A lower bound worked in full for carbonyl fluoride (COF₂), (4e, 3o)

The model geometry is planar C2v, with these bond lengths in Å: each C–F 1.32; C–O 1.16. Angle: F1–C–F2 107°. H is the Coulomb Hamiltonian of 4 electrons in the 3 natural orbitals of a ¹A₁ CASSCF/cc-pVDZ solution, with 14 inner orbitals (8 a₁, 1 a₂, 5 b₂) kept full.

Orbitals (C2v labels; main atomic weights):
1 (b₁): π(C–F); F 2p 89%, C 2p 10%
2 (b₁): π(C–O); O 2p 68%, C 2p 29%
3 (b₁): π*(C–O); C 2p 58%, O 2p 30%

With E_pq = Σ_σ a†_pσ a_qσ, and leaving out the constant energy of the nuclei and inner orbitals, H = Σ h_pq E_pq + ½ Σ (pq|rs)(E_pq E_rs − δ_qr E_ps). The integrals below, rounded to whole millihartrees (mEh), define this finite model, whose lower bounds say nothing about the continuum. Those not related to them by permutation symmetry are zero.
h₁₁ = −1877, h₂₂ = −1780, h₃₃ = −1328, h₁₂ = −71, h₁₃ = 36, h₂₃ = −19
(11|11) = 537, (22|22) = 617, (33|33) = 608, (11|22) = 286, (11|33) = 340, (22|33) = 584
(12|12) = 11, (13|13) = 31, (23|23) = 178
(11|12) = −24, (11|13) = 44, (11|23) = −65, (12|13) = −18, (12|22) = 23, (12|23) = −12, (12|33) = 28, (13|22) = −46, (13|23) = 8, (13|33) = −51, (22|23) = 119, (23|33) = 61

Enclose its lowest singlet energy E by a trial state and a certificate short enough to check.

Energy bounds are rounded outwards (lower ones down, upper ones up), and floors on eigenvalues are rounded down. Gaps come from the printed energies.

The determinant Φ with occupations |220⟩ has E₀ = 2h₁₁ + 2h₂₂ + (11|11) + (22|22) + 4(11|22) − 2(12|12) = −5038. These orthogonal functions have its spin:
E₃₂²Φ/2, with coupling to Φ (23|23) = 178, lies −2h₂₂ + 2h₃₃ − (22|22) + (33|33) − 4(11|22) + 4(11|33) + 2(12|12) − 2(13|13) = 1071 above it
On Φ and these, H − E₀ has the lower triangle [0; 178, 1071]. The coefficients 1, −0.16 give E ≤ −5038 − 29.5424/1.0256 ≤ −5066.80. Full CI, which is numerically exact, gives E ≤ −5067.216, so the correlation energy E₀ − E is 29.216 mEh.

On 4 electrons, H is a sum over pairs of K = (h + h′)/3 + v, where h and h′ act on the pair's two electrons and v is their repulsion. A singlet has on average 3 singlet and 3 triplet pairs. Each costs at least K's lowest eigenvalue for its spin (the D condition). The normalized pair 11 has 2×(−1877)/3 + 537 = −714.3, and 12 has (−1877 − 1780)/3 + 286 ± 11. Here are K's blocks, as rounded lower triangles, each with a floor on its eigenvalues that was proved by exact elimination.
Singlet 11, 12, 13, 22, 23, 33: [−714.3; −67.4, −922.0; 79.2, −89.3, −697.3; 11.0, −0.9, −17.0, −569.7; −25.5, −46.0, 12.3, 159.3, −274.0; 31.0, 11.3, −55.2, 178.0, 77.3, −277.3] ≥ −962.9
Triplet 12, 13, 23: [−944.0; −53.3, −759.3; 22.0, −3.7, −630.0] ≥ −959.6
So E ≥ −3×962.9 − 3×959.6 = −5767.5, a gap of 2397% of the correlation energy.

Holes give the Q condition. The full shell has the Fock elements F₁₁ = −1877 + 537 + 2×286 − 11 + 2×340 − 31 = −130, F₂₂ = −1780 + 617 + 2×286 − 11 + 2×584 − 178 = 388, F₃₃ = −1328 + 608 + 2×340 − 31 + 2×584 − 178 = 919, F₁₂ = −24, F₁₃ = −51 and F₂₃ = 49, and the energy tr(h + F) = −3808. Its 2 holes have −F for h and the same repulsion, and form one singlet pair.
Singlet 11, 12, 13, 22, 23, 33: [797.00; 0, 39.00; 134.35, −132.00, −418.00; 11.00, 66.47, −16.97, −159.00; −25.46, −7.00, 60.00, 98.99, −545.00; 31.00, 11.31, 0, 178.00, 16.97, −1230.00] ≥ −1259.22
So E ≥ −3808 − 1259.22 = −5067.22, which is exact but for rounding, since any state of one pair is allowed.